Extinction rate of branching run-and-tumble particles

Each site of an infinite chain is empty (0) or holds a particle (moving right, R, or left, L). Strings of adjacent sites change as follows:
R → 0 and L → 0 at rate 1 each
R0 → 0R and 0L → L0 at rate 0.5 each
R → L and L → R at rate 1.5 each
R0 → RR and 0L → LL at rate 1 each
RL → 00 at rate 0.75
Bound the gap α above the empty state: the supremum of the rates at which the mean particle number decays exponentially from every finite start.

Bounds are rounded outwards (lower ones down, upper ones up). The percentage width comes from the printed bounds.

Let [w] count the occurrences of a pattern w, with * for any site, and let a prime denote the expected rate of change. Empty sites can be eliminated, as in [R0] = [R] − [RL] − [RR]. Then
[L]′ = −1.5[L] + 1.5[R] − [LL] − 1.75[RL]
[R]′ = 1.5[L] − 1.5[R] − 1.75[RL] − [RR]
[LL]′ = [L] − 6.5[LL] + 1.5[LR] + 0.5[RL] + 1.5[L*L] − [LLL] − 1.5[LRL] − 0.25[RLL]
[LR]′ = 1.5[LL] − 6[LR] + 1.5[RR] + 0.5[LLR] − 0.25[LRL] + 0.5[LRR] − 0.25[RLR]
[RL]′ = 1.5[LL] − 5.75[RL] + 1.5[RR] + 3[R*L] − 3[RLL] − 3[RRL]
[RR]′ = [R] + 1.5[LR] + 0.5[RL] − 6.5[RR] + 1.5[R*R] − 1.5[RLR] − 0.25[RRL] − [RRR]

Lower bounds. These equations need not close. It is enough to find a combination F, at least a multiple of the particle number, with F′ ≤ −γF in every finite configuration; then α ≥ γ.
- F = [L] + [R] has F′ = −[LL] − 3.5[RL] − [RR]. On the configurations R, L, RR, RL, LR, LL, −F′/F is 0, 0, 0.50, 1.75, 0, 0.50. In general −F′ = [RR] + 3.5[RL] + [LL] ≥ 0, which does not show decay.
- F = 100[L] + 100[R] − 38[LL] − 20[LR] − 69[RL] − 38[RR] = 49[R] + 62[L] + 20[0R] + 38[0L] + 31[R0] + 13[RR] has F′ = −38[L] − 38[R] + 13.5[LL] + 6[LR] + 8.75[RL] + 13.5[RR] − 57[L*L] + 38[LLL] − 10[LLR] + 62[LRL] − 10[LRR] − 207[R*L] − 57[R*R] + 216.5[RLL] + 62[RLR] + 216.5[RRL] + 38[RRR]. On the configurations R, L, RR, RL, LR, LL, −F′/F is 0.38, 0.38, 0.39, 0.51, 0.39, 0.39. In general −F′ − 0.38F = 0.35[RL] + 1.6[LR] + 8.56[0RL] + 0.94[0LL] + 57[R0R] + 207[R0L] + 0.94[RR0] + 19.94[RRR] + 8.56[RL0] + 3.56[RLR] + 57[L0L] + 10[LRR] + 3.56[LRL] + 10[LLR] + 19.94[LLL] ≥ 0, so α ≥ 0.38.

Upper bounds. Ending the process once its particles span more than 2 sites only speeds the decay. The shapes R, L, RR, RL, LR, LL then have the generator G = [[−3.5,1.5,1,0,0,0], [1.5,−3.5,0,0,0,1], [2,0,−6.5,1.5,1.5,0], [1,1,1.5,−5.75,0,1.5], [1,1,1.5,0,−8,1.5], [0,2,0,1.5,1.5,−6.5]]. The vector f = (34, 34, 28, 33, 22, 28) has −Gf = (40, 40, 31.5, 37.75, 24, 31.5) ≤ 1.18f, so α ≤ 1.18. Widths 1, 2, 3, 5, 7 with f optimized give 2.00, 1.17, 0.844, 0.607, 0.526 (the last in 2 s).

An F with F′ ≥ −γF likewise gives α ≤ γ. Linear programs over the patterns up to each length, verified in integers, give:
length | α ≥ | α ≤ | seconds
1 | none | 1.75 | 0.2
2 | 0.382 | 0.962 | 0.2
3 | 0.446 | 0.699 | 0.3
4 | 0.460 | 0.595 | 0.7
5 | 0.464 | 0.543 | 8

So 0.464 ≤ α ≤ 0.526, a width of 12% of the upper bound. Of the lengths tried, 2 is the first to prove exponential extinction.